How low can the lattice energy of rigid-ion SrMgF₄ be, over all crystal structures?

Ions are modelled as classical hard spheres with central point charges: Sr²⁺ of radius 1.2 Å, Mg²⁺ of radius 0.7 Å and F⁻ of radius 1.35 Å. Two ions that don't overlap have the energy Z_i Z_j/r, with r in Å, so the unit is e²/(4πε₀ Å), about 14.4 eV. The radii only define a model, which needn't reproduce a real compound. Bound E₀, the infimum of the Ewald energy per formula unit over all periodic arrangements with the composition SrMgF₄, at any density and with any cell.

Bounds are rounded outwards (lower ones down, upper ones up), and the separate crystals' energies up. Gaps come from the printed bounds, as does the final percentage saved, which is rounded up.

Onsager spreads each charge over its ion's surface. By Newton's theorem no pair energy changes, and the total with the self-energies Z²/(2R) is a nonnegative field energy. So E₀ ≥ −(4/1.2 + 4/0.7 + 4/1.35)/2 ≈ −(3.3333 + 5.7143 + 2.963)/2 ≥ −6.01. Shells of like sign may overlap, since that only lowers their repulsion. So the cations' shells can grow by δ if the anions' shrink by δ. The best δ solves 4/(1.2 + δ)² + 4/(0.7 + δ)² = 4/(1.35 − δ)², and δ = 0.43 gives E₀ ≥ −(4/1.63 + 4/1.13 + 4/0.92)/2 ≈ −(2.454 + 3.5398 + 4.3478)/2 ≥ −5.171.

The contact distances are Sr–Sr 2.4, Sr–Mg 1.9, Sr–F 2.55, Mg–Mg 1.4, Mg–F 2.05, F–F 2.7, and the radius ratios are 0.89 and 0.52. Each structure type (or its antitype) below has its free parameters tuned within a range and is shrunk until ions touch. Only the nearest shells are listed.
type | F around Sr | F around Mg | touching, to 0.5% | volume (Å³) | E, at most
zircon (c/a = 0.96) | 8 at 2.55, 8 at 4.88 | 4 at 2.05, 8 at 4.12 | Sr–F, Mg–F, F–F | 112 | −4.112
TlAlF₄ (c/a = 1.66) | 8 at 3.20, 8 at 3.98 | 6 at 2.05, 16 at 4.59 | Mg–F, F–F | 115 | −3.883
The first is I4₁/amd (origin choice 1) with a = 7.764 and c/a = 0.955, Sr at (0, 0, 0), Mg at (0, 0, 1/2), F at (0, 0.174, 0.292). Separate crystals, SrF₂ (fluorite type, −1.9759) + MgF₂ (rutile type, −2.3375), give −4.313, which is lower.
The zircon type lies 1.059 above the better smearing bound. No shells overlap in it, so all of that is field energy.

More generally, replace each pair energy by a smooth h_ij(r) that is no larger beyond contact. If the matrix of Fourier transforms ĥ_ij(k) is positive semidefinite, the sum of h over all pairs and self-pairs is a sum of squares over k, so E₀ ≥ −[h_SrSr(0) + h_MgMg(0) + 4h_FF(0)]/2. A semidefinite program takes h_ij as a Gaussian-smoothed pair energy plus a polynomial in r² times a Gaussian, and interval arithmetic verifies it. Its dual is the relaxed optimum, a set of neighbour shells (uncertified, and counted only above 0.02 neighbours) that no crystal need have. Gaps are relative to the best lattice energy found.
method | F touching Sr | F touching Mg | h_SrSr(0), h_MgMg(0), h_FF(0) | lower bound | gap | seconds (per Gaussian width)
ionic radii | – | – | 3.333, 5.714, 0.741 | −6.01 | 39% | –
shifted radii | – | – | 2.454, 3.540, 1.087 | −5.171 | 20% | –
degree 3 | 9.09 | 10.6 | 2.0909, 2.8083, 1.1125 | −4.675 | 8.4% | 1.7
degree 7 | 7.92 | 9.77 | 2.0161, 2.7222, 1.0903 | −4.550 | 5.5% | 2.5
degree 15 | 8.2 | 9.39 | 2.020, 2.722, 1.083 | −4.537 | 5.2% | 4.7
degree 23 | 8.2 | 9.39 | 2.0189, 2.7201, 1.0833 | −4.537 | 5.2% | 9.1
So −4.537 ≤ E₀ ≤ −4.313.

nearest shells | relaxed optimum | zircon type
Sr around Sr | 1.93 at 4.19, 15.5 at 6.35 | 4 at 4.30, 8 at 6.62
Mg around Sr | 8.6 at 3.68, 6.67 at 5.84 | 2 at 3.71, 4 at 4.30
F around Sr | 8.2 at 2.55, 9.66 at 4.13 | 8 at 2.55, 8 at 4.88
Mg around Mg | 7.16 at 3.17, 16.7 at 5.30 | 4 at 4.30, 8 at 6.62
F around Mg | 9.39 at 2.05, 12.2 at 3.56 | 4 at 2.05, 8 at 4.12
F around F | 11 at 2.70, 13.7 at 4.15 | 1 at 2.70, 1 at 2.74
Without the hard cores between like charges, the bound falls to −4.633, and the optimum has F–F pairs at 2.45.

So forming SrMgF₄ from the separate crystals above can save at most 5.2% of their lattice energy.